Raising a lower bound with dressed operators: 8 electrons in 6 orbitals of methylhydrazine with its N2–H7 bond stretched to 1.60 Å

Methylhydrazine (CH₆N₂, SMILES CNN, with its heavy atoms numbered from the left), with its N2–H7 bond stretched from 1.02 to 1.60 Å. Bond lengths in Å: N2–N3 1.42. We keep 8 electrons in 6 localized RHF/cc-pVDZ orbitals, and freeze the other 18. Filled in the mean field: 1 = σ(N2–N3), 2 = σ(N2–H7), 3 = sp(N2), 4 = sp(N3). Empty: 5 = σ*(N2–N3), 6 = σ*(N2–H7).

Let a_p and b_p remove an up and a down electron from orbital p, and E_pq = a_p†a_q + b_p†b_q. Then H = Σ h_pq E_pq + ½ Σ (pq|rs) (E_pq E_rs − δ_qr E_ps) is defined by these rounded integrals, with h_pq = h_qp and (pq|rs) = (qp|rs) = (rs|pq). Any others are set to zero. That can drop small repulsion integrals. With that and the rounding, this H is only a model of the active space. Energies are in millihartree.
h11 = −4387, h22 = −3230, h33 = −3759, h44 = −3323, h55 = −3467, h66 = −2954, h12 = −130, h13 = −203, h14 = −164, h15 = −183, h16 = 5, h23 = −122, h24 = −100, h25 = −72, h26 = −685, h34 = −23, h35 = −110, h36 = −28, h45 = 159, h46 = 16, h56 = −19
(11|11) = 769, (11|22) = 401, (11|33) = 504, (11|44) = 507, (11|55) = 706, (11|66) = 418, (22|22) = 548, (22|33) = 451, (22|44) = 267, (22|55) = 403, (22|66) = 537, (33|33) = 769, (33|44) = 299, (33|55) = 527, (33|66) = 479, (44|44) = 724, (44|55) = 524, (44|66) = 271, (55|55) = 708, (55|66) = 427, (66|66) = 565
(12|12) = 17, (13|13) = 28, (14|14) = 30, (15|15) = 188, (16|16) = 18, (23|23) = 30, (25|25) = 16, (26|26) = 178, (35|35) = 37, (36|36) = 37, (45|45) = 34, (56|56) = 22
(11|13) = 23, (11|14) = 15, (11|24) = 17, (11|25) = 27, (11|26) = 137, (11|35) = 41, (11|45) = −36, (22|12) = 23, (22|15) = 87, (22|16) = 23, (22|23) = 30, (22|26) = 29, (22|36) = 30, (22|45) = −18, (22|46) = 19, (33|13) = 31, (33|15) = 140, (33|23) = 15, (33|26) = 168, (33|45) = −26, (33|56) = −27, (44|14) = 31, (44|15) = −133, (44|25) = 21, (44|26) = 46, (44|35) = 29, (44|46) = −45, (55|13) = 16, (55|25) = 21, (55|26) = 145, (55|35) = 31, (55|45) = −28, (66|12) = 16, (66|15) = 100, (66|16) = 18, (66|23) = 22, (66|26) = 29, (66|36) = 24, (66|45) = −19, (66|46) = 22
(12|16) = 16, (12|56) = 15, (13|35) = 27, (14|45) = −26, (15|26) = 60, (15|46) = 22, (16|56) = 17, (23|36) = 31, (25|56) = 17

E₀ is the lowest energy of this finite-basis H for 8 electrons with total spin 0. ⟨H⟩ is linear in the moments γ_pq = ⟨E_pq⟩ and Γ(pq|rs) = ⟨E_pq E_rs⟩ − δ_qr γ_ps, the spin-free one- and two-electron reduced density matrices (RDMs). As H is real, we can take the state to be real, with γ_pq = γ_qp and Γ(pq|rs) = Γ(rs|pq) = Γ(qp|sr). Minimizing ⟨H⟩ over all values of the moments that meet a chosen set of necessary conditions is a semidefinite program, and gives a lower bound (the variational 2-RDM method, or bootstrap).

Our operators are the excitations E_pq, the triplet excitations M_pq = √6 b_p†a_q, the singlet pairs S_pq = b_q a_p + b_p a_q, the triplet pairs T_pq = √6 a_q a_p, the hole pairs S† and T†, and c_p = √2 a_p and c†. The square roots only clear fractions. Averaging a state over all directions of its spin leaves γ and Γ unchanged, so we always do so, for trial states too. Then γ and Γ determine the averages of our operators' products. Normal ordering gives
⟨M_pq†M_rs⟩ = 3δ_pr γ_qs − Γ(qp|rs) − 2Γ(qs|rp)
⟨S_pq†S_rs⟩ = Γ(pr|qs) + Γ(ps|qr)
For holes, add 2δ_pq w_rs + 2δ_rs w_pq − δ_ps w_rq − δ_rq w_ps to each Γ(pq|rs), where w = δ − γ.

The N-representability conditions that we impose are:
- Sum rules, two for the number of electrons and one for the total spin: Σ γ_pp = 8, Σ_r Γ(pq|rr) = 7γ_pq and Σ_r Γ(pr|rq) = −2γ_pq.
- Box bounds: 0 ≤ γ_pp ≤ 2, 0 ≤ Γ(pp|qq) ≤ 4, and any other γ is within ±1 and Γ within ±2.
- ⟨A†A⟩ ≥ 0 for each single operator A above.
- The square O†O has ⟨O†O⟩ ≥ 0 for every real combination O of the operators in a chosen basis, so that their moment matrix ⟨A†B⟩ is positive semidefinite. It has a block for each type of operator, and the constant 1 counts as type E. Complete blocks give the P (S, T), Q (S†, T†) and G (E, M) conditions.

This H is small enough to diagonalize, so we do that first. To make a trial state, we take the main kets of the exact lowest state, and optimize and round their amplitudes. This trial state, which we don't normalize, gives an upper bound. In its kets, pq creates the singlet pair a_p†b_q† + a_q†b_p†, and pp creates a_p†b_p†.
ψ = 500|11 22 33 44⟩ − 110|11 33 44 66⟩ − 47|22 33 44 55⟩ − 31|11 22 36 44⟩ − 28|16 22 33 44⟩ − 21|11 22 35 44⟩ − 13|11 25 33 44⟩ − 13|15 26 33 44⟩ − 12|11 22 44 66⟩ + 12|33 44 55 66⟩ − 11|11 22 33 55⟩ − 10|11 24 33 66⟩ − 9|11 22 44 55⟩ − 6|15 22 33 46⟩ + 5|11 26 33 44⟩ − 5|11 33 44 56⟩ + 5|11 35 44 66⟩ − 5|13 22 44 66⟩ − 5|14 22 33 55⟩ + 4|11 22 33 46⟩ − 4|12 33 44 66⟩ − 3|11 33 44 55⟩ − 3|13 22 44 55⟩ + 3|22 36 44 55⟩ − 2|11 23 44 55⟩ − 2|11 24 33 56⟩ + 2|11 33 55 66⟩ + 2|11 44 55 66⟩ − |15 23 44 66⟩ + |15 24 33 66⟩
Its energy is U ≈ −17161.757, and its correlation energy, counted from the determinant of its most occupied natural orbitals, is 65. The orbitals hold 1.97, 1.90, 1.99, 2.00, 0.03 and 0.11 electrons. By the gap we mean U minus the lower bound, and by a gain or loss a rise or fall of the lower bound. We also solve with complete blocks beforehand, and use that bound and E₀ to judge our progress and decide when to stop.

We start with these operators in the basis:
Complete blocks: E, T, T†
The bound is then −17221.5.

The solver's cost grows with the size of the moment matrix, so here we add dressed operators: fixed combinations of up to 8 terms, each of which takes only one row. To find candidates, we take the matrix that each block would have if it were complete, as 1 − θ times its value at the minimizer plus θ times its value in ψ. We search it for small submatrices with a negative eigenvalue, and round the lowest eigenvectors of the most promising. There are three ways to use each: imposing only its own square, adding it to the basis as one operator, so that it can mix with the others in its block, and adding each of its terms separately. Each way includes the one before. At each step we try each candidate as one operator, and keep the one that gains most. Afterwards we compare the three ways for the winner and a random sample of the others. Choices are made before rounding, and ties or very near ties are broken arbitrarily. Gains, losses and computed bounds follow from the rounded gaps, so a very small gain or loss shows as zero. Moments, matrix entries, weights and other diagnostics are each rounded from unrounded values, so they can disagree in the last digits, or show as zero when small. Numbers are computed in floating point unless they are called proved. Proved bounds are rounded outwards, and the windows between them come from the printed numbers, as do percentages. By the minimizer we mean the optimal moments, taken near their analytic centre if they aren't unique.

The dual solution is a certificate: it writes ⟨H⟩ as the bound plus nonnegative terms, such as weighted squares. A term's slack is its value in ψ, so the slacks add up to the gap and show where the bound, or ψ, falls short. In a tight certificate, an operator's square can therefore have a large weight only if the operator nearly annihilates ψ. A certificate's split into squares isn't unique, so squares that we quote in different places can come from different splits. If a square averages to −v at the minimizer, forcing it up to zero should raise the bound by about kv²/2, where k is its stiffness. A new operator often gains more than that, since it allows other squares too. One extra solve gives the stiffness of every square: 1/k = gᵀ(∇²Φ)⁻¹g, where g is the gradient of that average with respect to the independent moments, and Φ = −μ Σ log det is the interior-point solver's barrier, summed over the blocks and scalar inequalities, at the central path's point with μ = gap/200.

Step 1. The gap is 59.7. We try 9 candidates, and show 6.
Terms with most slack, taking at most one from each block: the square of E15 + 0.56 E33 + 0.43 E66 − 2.49 + … with weight 424 has 12; the square of S22† with weight 24 has 4.4.
The off-diagonal moments that lower the minimizer's energy most, relative to ψ, are Γ(26|26) = −0.67 (−0.41 in ψ; coefficient 178 in ⟨H⟩, counting every term with this moment), Γ(15|15) = −0.40 (−0.18 in ψ; coefficient 188 in ⟨H⟩), Γ(36|36) = −0.31 (−0.04 in ψ; coefficient 37 in ⟨H⟩) and Γ(35|35) = −0.26 (−0.03 in ψ; coefficient 37 in ⟨H⟩).
The minimizer has Γ(26|26) = −0.67 (−0.41 in ψ; coefficient 178 in ⟨H⟩) and Γ(22|22) = 1.75 (1.90 in ψ). For A = S22† and B = S66†,
⟨A†A⟩ = 4 − 4γ22 + 2Γ(22|22) = 0
⟨A†B⟩ = 2Γ(26|26) = −1.34, ⟨B†B⟩ = 4 − 4γ66 + 2Γ(66|66) = 3.31
So O = A + 0.4B has ⟨O†O⟩ = −0.54, against 0.12 in ψ.
θ | O | ⟨O†O⟩ | in ψ | k | kv²/2 | gain from its square | as one operator | as separate terms
0 | S66 + 0.6 S55 + 0.4 S22 + 0.2 S11 + 0.2 S33 | −1.2 | 0.33 | 15 | 11 | 16.0 | 16.0 | 29.6
0 | S66 + 0.3 S22 | −0.49 | 0.035 | 90 | 11 | 14.0 | 14.0 | 14.3
0.7 | S66 + 0.5 S55 + 0.3 S22 + 0.1 S11 + 0.1 S33 | −0.90 | 0.064 | 29 | 12 | 21.2 | 21.2 | 29.6
0 | S22† + 0.6 S11† + 0.6 S33† + 0.5 S66† + 0.3 S55† | −1.6 | 0.47 | 7.7 | 10 | 14.9 | 14.9 | 36.0
0 | S22† + 0.4 S66† | −0.54 | 0.12 | 80 | 12 | 12.0 | 12.0 | 16.1
0.7 | S22† + 0.5 S11† + 0.5 S33† + 0.3 S66† + 0.1 S55† | −1.1 | 0.02 | 19 | 11 | 23.5 | 23.5 | 36.0
We keep S22† + 0.5 S11† + 0.5 S33† + 0.3 S66† + 0.1 S55†. To see why S11† and S55† go together, note that S11†|22 33 44 55⟩ = S55†|11 22 33 44⟩. These kets have amplitudes −47 and 500 in ψ, so they cancel in S11† + 0.094 S55†. Its square averages to 0.00031 in ψ, against 0.035 for S11† alone.

Step 2. The gap is 36.2. We try 15 candidates, and show 5.
Slack in each block or other part of the certificate, leaving out any that rounds to zero: single operators 5.0, E 29.4, S† 1.0, T† 0.8.
Off the diagonal, the energy is lowered most by Γ(15|15) = −0.37 (−0.18 in ψ; coefficient 188 in ⟨H⟩), γ26 = 0.032 (0.014 in ψ; coefficient −1370 in ⟨H⟩), Γ(26|26) = −0.47 (−0.41 in ψ; coefficient 178 in ⟨H⟩) and Γ(35|35) = −0.24 (−0.03 in ψ; coefficient 37 in ⟨H⟩).
The minimizer has Γ(15|15) = −0.37 (−0.18 in ψ; coefficient 188 in ⟨H⟩), Γ(35|35) = −0.24 (−0.03 in ψ; coefficient 37 in ⟨H⟩), Γ(11|11) = 1.90, Γ(13|13) = 0.01, Γ(33|33) = 1.92 and Γ(55|55) = 0.00. For O = S55 + 0.2 S11 + 0.1 S33,
⟨O†O⟩ = 2Γ(55|55) + 0.08Γ(11|11) + 0.02Γ(33|33) + 0.8Γ(15|15) + 0.4Γ(35|35) + 0.08Γ(13|13) = 0.00 + 0.15 + 0.04 − 0.30 − 0.10 + 0.00 = −0.21, against 0.075 in ψ.
θ | O | ⟨O†O⟩ | in ψ | k | kv²/2 | gain from its square | as one operator | as separate terms
0 | M15 − 0.2 M51 | −0.22 | 0.067 | 300 | 7.3 | 8.4 | 8.4 | 11.8
0.7 | M15 − 0.1 M51 | −0.17 | 0.001 | 1000 | 14 | 11.5 | 11.5 | 11.8
0 | S55 + 0.2 S11 + 0.1 S33 | −0.21 | 0.075 | 320 | 7.1 | 6.0 | 6.0 | 7.2
0.7 | S55 + 0.1 S11 | −0.11 | 0.005 | 1100 | 6.7 | 4.7 | 4.7 | 5.9
0.7 | S11† − 0.9 S22† − 0.2 S66† + 0.1 S55† | −0.53 | 0.002 | 29 | 4.1 | 4.7 | 10.4 | 12.5
We keep M15 − 0.1 M51. Note that M15|22 33 44 55⟩ = −M51|11 22 33 44⟩. These kets have amplitudes −47 and 500 in ψ, so they cancel in M15 − 0.094 M51. Its square averages to 0.0012 in ψ, against 0.053 for M15 alone.

Step 3. The gap is 24.69. We try 14 candidates, and show 4.
Slack by part: single operators 0.3, E 22.2, M 0.1, S† 1.0, T† 1.1.
Terms with most slack: the square of E15 + 0.6 E33 + 0.53 E35 − 2.26 + … with weight 82 has 4.0; the square of S22† + 0.5 S11† + 0.5 S33† + 0.3 S66† + … with weight 40 has 1.0.
Off the diagonal, the energy is lowered most by γ26 = 0.031 (0.014 in ψ; coefficient −1370 in ⟨H⟩), Γ(15|15) = −0.25 (−0.18 in ψ; coefficient 188 in ⟨H⟩) and Γ(26|26) = −0.47 (−0.41 in ψ; coefficient 178 in ⟨H⟩).
The minimizer has Γ(44|44) = 1.950 (2.00 in ψ), Γ(45|45) = −0.25 (−0.04 in ψ; coefficient 34 in ⟨H⟩), γ44 = 1.975, γ55 = 0.06 and Γ(55|55) = 0.03. For O = S44† + 0.1 S55†,
⟨O†O⟩ = [4 − 4γ44 + 2Γ(44|44)] + 0.01[4 − 4γ55 + 2Γ(55|55)] + 0.4Γ(45|45) = 0.000 + 0.038 − 0.100 = −0.062, against 0.024 in ψ.
θ | O | ⟨O†O⟩ | in ψ | k | kv²/2 | gain from its square | as one operator | as separate terms
0 | M26 + 0.4 M36 + 0.3 M15 − 0.3 M62 − 0.1 M51 | −0.41 | 0.075 | 29 | 2.4 | 2.69 | 2.78 | 3.67
0 | S22† − 0.8 S11† − 0.3 S44† + 0.3 S66† − 0.1 S55† | −0.53 | 0.027 | 14 | 2.0 | 1.95 | 3.24 | 7.26
0.7 | S22† − 0.7 S11† + 0.3 S66† − 0.1 S55† | −0.44 | 0.031 | 20 | 1.9 | 1.85 | 2.45 | 4.61
0 | S44† + 0.1 S55† | −0.062 | 0.024 | 1000 | 1.9 | 1.83 | 1.84 | 2.50
We keep S22† − 0.8 S11† − 0.3 S44† + 0.3 S66† − 0.1 S55†. Note that S22†|11 33 44 66⟩ = S66†|11 22 33 44⟩. These kets have amplitudes −110 and 500 in ψ, so they cancel in S22† + 0.22 S66†. Its square averages to 0.0012 in ψ, against 0.18 for S22† alone.

Step 4. The gap is 21.45. We try 13 candidates, and show 6.
The minimizer has Γ(23|63) = −0.054 (0.00 in ψ; coefficient 62 in ⟨H⟩), Γ(33|33) = 1.918 (1.98 in ψ), γ22 = 1.88, γ33 = 1.959, γ66 = 0.17, Γ(22|66) = 0.13 and Γ(26|62) = −0.05. For O = S33† + 0.9 S26†,
⟨O†O⟩ = [4 − 4γ33 + 2Γ(33|33)] + 0.81[2 − γ22 − γ66 + Γ(22|66) + Γ(26|62)] + 3.6Γ(23|63) = 0.000 + 0.024 − 0.194 = −0.170, against 0.011 in ψ.
θ | O | ⟨O†O⟩ | in ψ | k | kv²/2 | gain from its square | as one operator | as separate terms
0 | S55 + 0.7 S66 + 0.2 S22 + 0.2 S33 + 0.1 S11 + 0.1 S44 | −0.28 | 0.15 | 20 | 0.78 | 1.04 | 1.04 | 2.38
0 | S33† + 0.9 S26† + 0.7 S44† + 0.4 S11† + 0.2 S55† + 0.1 S66† | −0.48 | 0.088 | 21 | 2.4 | 3.32 | 3.81 | 6.83
0 | S33† + 0.8 S26† + 0.1 S55† | −0.20 | 0.034 | 84 | 1.7 | 2.05 | 2.92 | 3.52
0.7 | S26† + S33† + 0.6 S44† + 0.4 S11† − 0.4 S36† + 0.1 S55† + 0.1 S66† | −0.48 | 0.016 | 17 | 2.0 | 3.35 | 3.66 | 7.78
0.7 | S33† + 0.8 S26† + 0.1 S66† | −0.20 | 0.023 | 94 | 1.9 | 1.94 | 3.07 | 3.81
0 | S33† + 0.9 S26† | −0.17 | 0.011 | 76 | 1.1 | 1.45 | 2.59 | 2.84
We keep S33† + 0.9 S26† + 0.7 S44† + 0.4 S11† + 0.2 S55† + 0.1 S66†. Since S11† puts an electron into the nearly full σ(N2–N3), it nearly annihilates ψ, and its square averages to only 0.035 there.

Step 5. The gap is 17.64. We try 14 candidates, and show 5.
Slack by part: single operators 0.3, E 13.8, M 0.1, S† 2.4, T† 1.0.
Terms with most slack: the square of E66 + 0.95 E15 + 0.93 E33 − 4.33 + … with weight 96 has 2.6; the square of S22† + 0.97 S33† + 0.79 S11† + 0.38 S26† + … with weight 25 has 1.9.
Off the diagonal, the energy is lowered most by γ26 = 0.024 (0.014 in ψ; coefficient −1370 in ⟨H⟩), Γ(15|15) = −0.23 (−0.18 in ψ; coefficient 188 in ⟨H⟩), Γ(15|33) = −0.022 (−0.003 in ψ; coefficient 280 in ⟨H⟩) and Γ(45|45) = −0.17 (−0.04 in ψ; coefficient 34 in ⟨H⟩).
The minimizer has Γ(16|26) = −0.06 (0.01 in ψ; coefficient 0 in ⟨H⟩) and Γ(12|22) = −0.021 (0.001 in ψ; coefficient 46 in ⟨H⟩). For A = S22†, B = S12†, C = S23† and D = S66†,
⟨A†A⟩ = 4 − 4γ22 + 2Γ(22|22) = 0.18
⟨A†B⟩ = −2γ12 + 2Γ(12|22) = −0.06, ⟨B†B⟩ = 2 − γ11 − γ22 + Γ(11|22) + Γ(12|21) = 0
⟨A†C⟩ = −2γ23 + 2Γ(22|23) = −0.06, ⟨B†C⟩ = −γ13 + Γ(12|23) + Γ(13|22) = 0.02, ⟨C†C⟩ = 2 − γ22 − γ33 + Γ(22|33) + Γ(23|32) = 0
⟨A†D⟩ = 2Γ(26|26) = −0.82, ⟨B†D⟩ = 2Γ(16|26) = −0.12, ⟨C†D⟩ = 2Γ(26|36) = −0.12, ⟨D†D⟩ = 4 − 4γ66 + 2Γ(66|66) = 3.58
So O = A + 0.7B + 0.7C + 0.3D has ⟨O†O⟩ = −0.24, against 0.032 in ψ.
θ | O | ⟨O†O⟩ | in ψ | k | kv²/2 | gain from its square | as one operator | as separate terms
0 | S66 + 0.4 S55 + 0.2 S22 | −0.11 | 0.019 | 51 | 0.31 | 0.46 | 0.46 | 0.61
0 | S22† + 0.6 S12† + 0.6 S23† − 0.4 S13† + 0.3 S66† | −0.25 | 0.028 | 55 | 1.7 | 1.73 | 2.26 | 4.19
0.7 | S22† + 0.6 S12† + 0.6 S23† − 0.4 S13† + 0.2 S66† | −0.22 | 0.005 | 84 | 2.0 | 1.99 | 2.49 | 4.19
0.7 | S22† + S23† + 0.2 S66† | −0.17 | 0.003 | 54 | 0.78 | 0.95 | 1.24 | 2.28
0 | S22† + 0.7 S12† + 0.7 S23† + 0.3 S66† | −0.24 | 0.032 | 58 | 1.7 | 1.61 | 2.07 | 3.58
We keep S22† + 0.6 S12† + 0.6 S23† − 0.4 S13† + 0.2 S66†. Since S13† puts an electron into the nearly full sp(N2), it nearly annihilates ψ, and its square averages to only 0.0006 there.

Step 6. The gap is 15.15. We try 15 candidates, and show 5.
The minimizer has Γ(44|44) = 1.96 (2.00 in ψ) and Γ(11|44) = 3.89 (3.94 in ψ). For A = S44† and B = S14†,
⟨A†A⟩ = 4 − 4γ44 + 2Γ(44|44) = 0
⟨A†B⟩ = −2γ14 + 2Γ(14|44) = −0.018, ⟨B†B⟩ = 2 − γ11 − γ44 + Γ(11|44) + Γ(14|41) = 0.005
So O = A + 0.9B has ⟨O†O⟩ = −0.028, against 0.0009 in ψ.
θ | O | ⟨O†O⟩ | in ψ | k | kv²/2 | gain from its square | as one operator | as separate terms
0 | S66 + 0.6 S55 + 0.2 S22 | −0.10 | 0.027 | 33 | 0.17 | 0.26 | 0.26 | 0.33
0 | S33† − 0.7 S44† + 0.6 S26† + 0.4 S15† − 0.3 S11† + 0.1 S66† | −0.18 | 0.026 | 49 | 0.79 | 1.02 | 2.14 | 3.81
0.7 | S33† − 0.7 S44† + 0.6 S26† + 0.4 S15† − 0.4 S35† − 0.3 S11† + 0.1 S66† | −0.20 | 0.021 | 48 | 1.0 | 1.26 | 2.12 | 4.24
0 | S44† + 0.9 S14† | −0.028 | 0.0009 | 1100 | 0.43 | 0.49 | 1.44 | 1.68
0 | S33† + 0.7 S26† − 0.6 S11† | −0.083 | 0.013 | 120 | 0.41 | 0.49 | 0.96 | 1.22
We keep S33† − 0.7 S44† + 0.6 S26† + 0.4 S15† − 0.3 S11† + 0.1 S66†.

Step 7. The gap is 13.01. We try 14 candidates, and show 5.
Terms with most slack: the square of S11† + 0.99 S33† + 0.7 S44† + 0.67 S22† + … with weight 25 has 2.4; the square of E25 + 0.83 E16 + 0.78 E26 + 2.7 + … with weight 23 has 1.8.
Off the diagonal, the energy is lowered most by Γ(15|15) = −0.207 (−0.185 in ψ; coefficient 188 in ⟨H⟩), Γ(15|33) = −0.018 (−0.003 in ψ; coefficient 280 in ⟨H⟩) and Γ(44|46) = 0.050 (0.015 in ψ; coefficient −90 in ⟨H⟩).
The minimizer has Γ(22|66) = 0.08 (0.03 in ψ). For A = M26, B = M25 and C = M62,
⟨A†A⟩ = 3γ66 − 2Γ(22|66) − Γ(26|62) = 0.21
⟨A†B⟩ = 3γ56 − 2Γ(22|56) − Γ(25|62) = 0.06, ⟨B†B⟩ = 3γ55 − 2Γ(22|55) − Γ(25|52) = 0.08
⟨A†C⟩ = −3Γ(26|26) = 1.22, ⟨B†C⟩ = −3Γ(25|26) = −0.08, ⟨C†C⟩ = 3γ22 − 2Γ(22|66) − Γ(26|62) = 5.59
So O = A − 0.5B − 0.2C has ⟨O†O⟩ = −0.11, against 0.008 in ψ.
θ | O | ⟨O†O⟩ | in ψ | k | kv²/2 | gain from its square | as one operator | as separate terms
0 | M26 − 0.5 M25 − 0.2 M62 | −0.11 | 0.008 | 90 | 0.54 | 0.68 | 0.80 | 1.28
0.7 | M26 + 0.8 M15 + 0.5 M46 + 0.4 M45 − 0.2 M62 − 0.1 M51 | −0.26 | 0.010 | 27 | 0.91 | 1.15 | 1.17 | 2.37
0 | S66 + 0.7 S55 − 0.4 S56 + 0.2 S22 + 0.1 S11 + 0.1 S33 | −0.21 | 0.033 | 26 | 0.57 | 0.86 | 0.86 | 1.30
0 | S22† + 0.7 S13† − 0.6 S25† − 0.6 S26† − 0.5 S14† + 0.2 S66† + 0.1 S55† | −0.16 | 0.052 | 34 | 0.44 | 0.46 | 0.71 | 4.16
0.7 | S22† + 0.7 S13† − 0.5 S26† − 0.4 S14† + 0.4 S24† − 0.2 S25† + 0.2 S66† | −0.13 | 0.004 | 54 | 0.46 | 0.44 | 0.53 | 2.98
We keep M26 + 0.8 M15 + 0.5 M46 + 0.4 M45 − 0.2 M62 − 0.1 M51. Note that M26|11 33 44 66⟩ = −M62|11 22 33 44⟩. These kets have amplitudes −110 and 500 in ψ, so they cancel in M26 − 0.22 M62. Its square averages to 0.0056 in ψ, against 0.28 for M26 alone.

Step 8. The gap is 11.84. We try 14 candidates, and show 4.
Slack by part: single operators 0.1, E 7.9, M 0.2, S† 2.8, T† 0.8.
The minimizer has Γ(56|56) = −0.017 (0.003 in ψ; coefficient 22 in ⟨H⟩) and Γ(66|66) = 0.077 (0.094 in ψ). For A = S66, B = S55, C = S56 and D = S22,
⟨A†A⟩ = 2Γ(66|66) = 0.154
⟨A†B⟩ = 2Γ(56|56) = −0.034, ⟨B†B⟩ = 2Γ(55|55) = 0.04
⟨A†C⟩ = 2Γ(56|66) = 0.03, ⟨B†C⟩ = 2Γ(55|56) = 0.01, ⟨C†C⟩ = Γ(55|66) + Γ(56|65) = 0.05
⟨A†D⟩ = 2Γ(26|26) = −0.84, ⟨B†D⟩ = 2Γ(25|25) = −0.11, ⟨C†D⟩ = 2Γ(25|26) = 0.04, ⟨D†D⟩ = 2Γ(22|22) = 3.80
So O = A + 0.6B − 0.4C + 0.2D has ⟨O†O⟩ = −0.11, against 0.027 in ψ.
θ | O | ⟨O†O⟩ | in ψ | k | kv²/2 | gain from its square | as one operator | as separate terms
0 | M26 − 0.2 M62 | −0.027 | 0.0075 | 380 | 0.14 | 0.15 | 1.03 | 1.08
0.7 | M26 − 0.6 M15 − 0.5 M25 − 0.5 M46 − 0.2 M62 + 0.06 M51 | −0.16 | 0.011 | 43 | 0.55 | 0.73 | 1.29 | 1.66
0 | S66 + 0.8 S55 − 0.4 S56 + 0.2 S22 + 0.1 S11 + 0.1 S33 | −0.18 | 0.031 | 32 | 0.52 | 0.78 | 0.78 | 1.01
0 | S66 + 0.6 S55 − 0.4 S56 + 0.2 S22 | −0.11 | 0.027 | 52 | 0.31 | 0.46 | 0.46 | 0.54
We keep M26 − 0.6 M15 − 0.5 M25 − 0.5 M46 − 0.2 M62 + 0.06 M51.

Step 9. The gap is 10.55. We try 14 candidates, and show 5.
The minimizer has Γ(44|44) = 1.979 (1.996 in ψ). For A = S44† and B = S55†,
⟨A†A⟩ = 4 − 4γ44 + 2Γ(44|44) = 0
⟨A†B⟩ = 2Γ(45|45) = −0.18, ⟨B†B⟩ = 4 − 4γ55 + 2Γ(55|55) = 3.89
So O = A + 0.05B has ⟨O†O⟩ = −0.0083, against 0.0032 in ψ.
θ | O | ⟨O†O⟩ | in ψ | k | kv²/2 | gain from its square | as one operator | as separate terms
0 | M26 + 0.8 M36 − 0.2 M62 | −0.058 | 0.012 | 46 | 0.08 | 0.10 | 0.13 | 0.26
0.7 | M26 + 0.7 M36 − 0.5 M45 − 0.22 M62 | −0.085 | 0.011 | 38 | 0.14 | 0.16 | 0.24 | 0.38
0 | S13† + S22† − 0.6 S26† + 0.2 S66† | −0.070 | 0.0051 | 43 | 0.11 | 0.10 | 0.78 | 1.27
0 | S44† + 0.05 S55† | −0.0083 | 0.0032 | 5300 | 0.18 | 0.27 | 0.58 | 1.03
0 | S33† + 0.9 S13† | −0.020 | 0.0015 | 700 | 0.14 | 0.20 | 1.35 | 1.54
We keep S33† + 0.9 S13†.

Step 10. The gap is 9.20. We try 15 candidates, and show 5.
Terms with most slack: the square of E12 + 0.93 E26 + 0.77 E25 + 2.42 + … with weight 26 has 1.6; the square of S33† + 0.91 S44† + 0.89 S11† + 0.44 S13† + … with weight 30 has 1.4; the square of T15† + 0.91 T16† + 0.88 T45† + 0.85 T46† + … with weight 20 has 0.43.
Off the diagonal, the energy is lowered most by Γ(26|26) = −0.433 (−0.412 in ψ; coefficient 178 in ⟨H⟩), Γ(15|15) = −0.201 (−0.185 in ψ; coefficient 188 in ⟨H⟩) and γ23 = 0.006 (−0.001 in ψ; coefficient −244 in ⟨H⟩).
The minimizer has Γ(22|25) = −0.042 (−0.051 in ψ; coefficient 0 in ⟨H⟩) and γ22 = 1.892 (1.904 in ψ). For A = M22, B = M25, C = M36 and D = M52,
⟨A†A⟩ = 3γ22 − 3Γ(22|22) = 0.009
⟨A†B⟩ = 3γ25 − 3Γ(22|25) = −0.032, ⟨B†B⟩ = 3γ55 − 2Γ(22|55) − Γ(25|52) = 0.027
⟨A†C⟩ = −Γ(22|36) − 2Γ(23|62) = −0.019, ⟨B†C⟩ = −2Γ(23|65) − Γ(25|63) = −0.008, ⟨C†C⟩ = 3γ66 − 2Γ(33|66) − Γ(36|63) = 0.02
⟨A†D⟩ = −3Γ(22|25) = 0.12, ⟨B†D⟩ = −3Γ(25|25) = 0.24, ⟨C†D⟩ = −Γ(25|36) − 2Γ(26|35) = −0.01, ⟨D†D⟩ = 3γ22 − 2Γ(22|55) − Γ(25|52) = 5.60
So O = A + 0.8B + 0.5C − 0.1D has ⟨O†O⟩ = −0.051, against 0.041 in ψ.
θ | O | ⟨O†O⟩ | in ψ | k | kv²/2 | gain from its square | as one operator | as separate terms
0 | M22 + 0.8 M25 + 0.5 M36 − 0.1 M52 | −0.051 | 0.041 | 60 | 0.08 | 0.12 | 0.19 | 0.63
0.7 | M26 + 0.7 M36 − 0.22 M62 + 0.1 M21 + 0.03 M64 | −0.058 | 0.0073 | 57 | 0.10 | 0.12 | 0.14 | 0.51
0.7 | S66 + 0.9 S55 + 0.2 S22 + 0.2 S36 + 0.1 S11 + 0.06 S33 − 0.04 S24 | −0.16 | 0.010 | 26 | 0.33 | 0.54 | 0.54 | 0.73
0 | S26† − 0.7 S13† + 0.7 S34† | −0.047 | 0.0078 | 100 | 0.11 | 0.12 | 0.39 | 0.75
0 | S44† + 0.04 S55† | −0.0070 | 0.0014 | 4100 | 0.10 | 0.17 | 0.54 | 0.96
We keep S44† + 0.04 S55†. Note that S44†|11 22 33 55⟩ = S55†|11 22 33 44⟩. These kets have amplitudes −11 and 500 in ψ, so they cancel in S44† + 0.022 S55†. Its square averages to 0.000031 in ψ, against 0.0018 for S44† alone.

Step 11. The gap is 8.66. We try 14 candidates, and show 4.
The minimizer has Γ(56|56) = −0.016 (0.003 in ψ; coefficient 22 in ⟨H⟩), Γ(25|25) = −0.07 (−0.01 in ψ; coefficient 16 in ⟨H⟩), Γ(26|26) = −0.432 (−0.412 in ψ; coefficient 178 in ⟨H⟩), Γ(22|22) = 1.89, Γ(55|55) = 0.024 and Γ(66|66) = 0.098. For O = S66 + 0.7 S55 + 0.3 S22,
⟨O†O⟩ = 2Γ(66|66) + 0.98Γ(55|55) + 0.18Γ(22|22) + 2.8Γ(56|56) + 1.2Γ(26|26) + 0.84Γ(25|25) = 0.196 + 0.024 + 0.340 − 0.045 − 0.518 − 0.059 = −0.062, against 0.055 in ψ.
θ | O | ⟨O†O⟩ | in ψ | k | kv²/2 | gain from its square | as one operator | as separate terms
0 | S55 + 0.9 S66 + 0.3 S26 + 0.2 S22 + 0.1 S11 + 0.1 S33 | −0.16 | 0.027 | 31 | 0.40 | 0.50 | 0.50 | 0.65
0 | S66 + 0.7 S55 + 0.3 S22 | −0.062 | 0.055 | 39 | 0.07 | 0.11 | 0.11 | 0.16
0.7 | S66 + 0.9 S55 + 0.2 S22 + 0.2 S36 + 0.1 S11 + 0.06 S33 | −0.15 | 0.013 | 27 | 0.30 | 0.44 | 0.44 | 0.59
0.7 | S34† + 0.7 S26† − 0.7 S36† − 0.2 S22† | −0.048 | 0.0034 | 57 | 0.07 | 0.10 | 0.28 | 1.04
We keep S55 + 0.9 S66 + 0.3 S26 + 0.2 S22 + 0.1 S11 + 0.1 S33.

Step 12. The gap is 8.16. We try 14 candidates, and show 6.
The minimizer has Γ(23|66) = 0.023 (0.001 in ψ; coefficient 44 in ⟨H⟩) and Γ(22|66) = 0.060 (0.035 in ψ). For A = M26, B = M36 and C = M62,
⟨A†A⟩ = 3γ66 − 2Γ(22|66) − Γ(26|62) = 0.301
⟨A†B⟩ = −2Γ(23|66) − Γ(26|63) = −0.042, ⟨B†B⟩ = 3γ66 − 2Γ(33|66) − Γ(36|63) = 0.023
⟨A†C⟩ = −3Γ(26|26) = 1.30, ⟨B†C⟩ = −3Γ(26|36) = 0.00, ⟨C†C⟩ = 3γ22 − 2Γ(22|66) − Γ(26|62) = 5.58
So O = A + 0.8B − 0.2C has ⟨O†O⟩ = −0.048, against 0.012 in ψ.
θ | O | ⟨O†O⟩ | in ψ | k | kv²/2 | gain from its square | as one operator | as separate terms
0 | M26 + 0.8 M36 − 0.2 M62 | −0.048 | 0.012 | 48 | 0.06 | 0.07 | 0.11 | 0.34
0 | M15 + 0.7 M22 + 0.7 M36 − 0.5 M66 − 0.4 M65 − 0.1 M51 − 0.1 M63 | −0.16 | 0.034 | 29 | 0.37 | 0.45 | 0.73 | 1.03
0.7 | M15 + 0.7 M36 + 0.5 M22 − 0.4 M66 − 0.2 M65 − 0.1 M51 − 0.05 M63 | −0.12 | 0.013 | 57 | 0.41 | 0.54 | 0.73 | 1.03
0 | S66 + 0.3 S16 + 0.3 S36 + 0.2 S22 + 0.05 S33 | −0.024 | 0.016 | 240 | 0.07 | 0.09 | 0.09 | 0.35
0.7 | S23† + 0.9 S22† − 0.7 S26† − 0.7 S34† + 0.7 S36† − 0.2 S25† + 0.16 S66† | −0.12 | 0.004 | 14 | 0.10 | 0.15 | 0.26 | 1.70
0.7 | S11† + 0.7 S26† + 0.7 S34† + 0.1 S55† | −0.051 | 0.0038 | 120 | 0.16 | 0.17 | 0.39 | 0.87
We keep M15 + 0.7 M36 + 0.5 M22 − 0.4 M66 − 0.2 M65 − 0.1 M51 − 0.05 M63.

Step 13. The gap is 7.43. We try 14 candidates, and show 4.
Slack by part: E 4.7, M 0.4, S 0.2, S† 1.3, T† 0.8.
The minimizer has Γ(11|11) = 1.954 (1.964 in ψ). For A = S11† and B = S55†,
⟨A†A⟩ = 4 − 4γ11 + 2Γ(11|11) = 0.0328
⟨A†B⟩ = 2Γ(15|15) = −0.394, ⟨B†B⟩ = 4 − 4γ55 + 2Γ(55|55) = 3.91
So O = A + 0.1B has ⟨O†O⟩ = −0.0069, against 0.00045 in ψ.
θ | O | ⟨O†O⟩ | in ψ | k | kv²/2 | gain from its square | as one operator | as separate terms
0.7 | M26 − 0.7 M45 − 0.5 M25 − 0.2 M62 + 0.03 M61 | −0.068 | 0.0087 | 55 | 0.13 | 0.17 | 0.25 | 0.52
0 | S66 − 0.5 S55 − 0.4 S26 + 0.3 S16 + 0.2 S22 + 0.2 S36 − 0.1 S24 | −0.062 | 0.027 | 120 | 0.23 | 0.29 | 0.31 | 0.64
0 | S11† − 0.5 S12† + 0.5 S26† − 0.3 S16† + 0.1 S55† + 0.1 S66† | −0.038 | 0.024 | 330 | 0.24 | 0.20 | 0.38 | 0.96
0 | S11† + 0.1 S55† | −0.0069 | 0.00045 | 3200 | 0.08 | 0.06 | 0.28 | 0.40
We keep S11† − 0.5 S12† + 0.5 S26† − 0.3 S16† + 0.1 S55† + 0.1 S66†.

Step 14. The gap is 7.05. We try 15 candidates, and show 5.
The minimizer has Γ(16|46) = −0.032 (0.000 in ψ; coefficient 0 in ⟨H⟩) and Γ(11|44) = 3.922 (3.942 in ψ). For A = S14†, B = S22† and C = S66†,
⟨A†A⟩ = 2 − γ11 − γ44 + Γ(11|44) + Γ(14|41) = 0.003
⟨A†B⟩ = 2Γ(12|42) = −0.004, ⟨B†B⟩ = 4 − 4γ22 + 2Γ(22|22) = 0.204
⟨A†C⟩ = 2Γ(16|46) = −0.064, ⟨B†C⟩ = 2Γ(26|26) = −0.858, ⟨C†C⟩ = 4 − 4γ66 + 2Γ(66|66) = 3.68
So O = A + 0.9B + 0.2C has ⟨O†O⟩ = −0.026, against 0.0020 in ψ.
θ | O | ⟨O†O⟩ | in ψ | k | kv²/2 | gain from its square | as one operator | as separate terms
0.7 | M26 − 0.6 M45 + 0.3 M34 − 0.23 M62 | −0.055 | 0.0058 | 75 | 0.11 | 0.14 | 0.31 | 0.50
0 | S22† + 0.8 S14† − 0.8 S34† + 0.5 S33† + 0.3 S66† | −0.062 | 0.019 | 17 | 0.03 | 0.05 | 0.20 | 0.91
0 | S14† + 0.9 S22† + 0.2 S66† | −0.026 | 0.0020 | 39 | 0.01 | 0.02 | 0.21 | 0.65
0.7 | S22† − 0.9 S34† + 0.8 S14† + 0.5 S33† + 0.24 S66† − 0.2 S11† | −0.070 | 0.0027 | 18 | 0.04 | 0.07 | 0.21 | 0.91
0 | S44† + 0.7 S14† − 0.7 S46† | −0.022 | 0.0022 | 570 | 0.14 | 0.25 | 0.50 | 0.63
We keep S44† + 0.7 S14† − 0.7 S46†.

Step 15. The gap is 6.55. We try 15 candidates, and show 5.
Terms with most slack: the square of E26 + 0.61 E15 + 0.51 E33 − 2.05 + … with weight 188 has 1.0; the square of S33† + 0.63 S11† + 0.5 S44† + 0.3 S13† + … with weight 55 has 0.5.
θ | O | ⟨O†O⟩ | in ψ | k | kv²/2 | gain from its square | as one operator | as separate terms
0 | M26 − 0.6 M45 − 0.2 M62 | −0.036 | 0.011 | 85 | 0.06 | 0.07 | 0.19 | 0.34
0.7 | M26 − 0.6 M45 + 0.3 M34 − 0.23 M62 | −0.050 | 0.0058 | 73 | 0.09 | 0.11 | 0.27 | 0.43
0 | S55 − 0.9 S66 + 0.7 S26 − 0.3 S36 − 0.2 S22 + 0.1 S11 | −0.12 | 0.024 | 59 | 0.42 | 0.40 | 0.42 | 0.68
0.7 | S55 − 0.7 S66 + 0.5 S26 − 0.14 S22 + 0.1 S11 | −0.073 | 0.012 | 110 | 0.29 | 0.31 | 0.31 | 0.47
0 | S66 − 0.8 S55 − 0.7 S26 + 0.2 S22 | −0.074 | 0.043 | 84 | 0.23 | 0.25 | 0.26 | 0.36
We keep S55 − 0.9 S66 + 0.7 S26 − 0.3 S36 − 0.2 S22 + 0.1 S11.

With 15 dressed operators, the bound is −17167.89 and the gap is 6.13. We stop here to keep the program small. The operators' squares alone would leave a gap of 10.87, and their separate terms (33 operators) would leave 5.01.
For comparison, a greedy search with up to 15 plain operators picks these, with the gap after each: M26 and M62 → 43.2; M15 and M51 → 29.09; S33†, S55† and S66† → 23.30; S44† → 21.08; S11† and S22† → 16.53; S26† → 13.59; S23† → 12.31; S15† → 11.25; S12† → 10.20; M46 → 9.17.

Completing every block, which gives all of P, Q and G, would leave a gap of 2.441. Adding the T1 and T2 conditions as well, ⟨O†O + OO†⟩ ≥ 0 for every cubic O, would leave 0.474.

The sum-of-squares certificate for the conditions that we chose, rounded to rational numbers and verified in exact arithmetic, proves E₀ ≥ −17167.90. These are some of its main squares:
weight | operator | slack
490 | E15 + 0.48 E33 + 0.41 E66 − 2.19 + … | 0.5
241 | E26 + 0.3 E55 + 0.26 E11 − 0.55 + … | 0.7
161 | T15† + 0.21 T35† + 0.13 T45† + 0.11 T16† + … | 0.1
146 | E45 − 0.29 E41 − 0.23 E33 + 1.24 + … | 0.2
108 | E35 − 0.31 E33 − 0.28 E66 + 1.16 + … | 0.2
105 | E41 − 0.25 E14 − 0.25 E34 + 0.39 + … | 0.1

With the trial state, we have proved −17167.90 ≤ E₀ ≤ −17161.75, a window of 6.15, or 9.5% of ψ's correlation energy. Our earlier diagonalization gave E₀ ≈ −17162.19, so the lower bound is off by 5.71 and the upper by 0.44.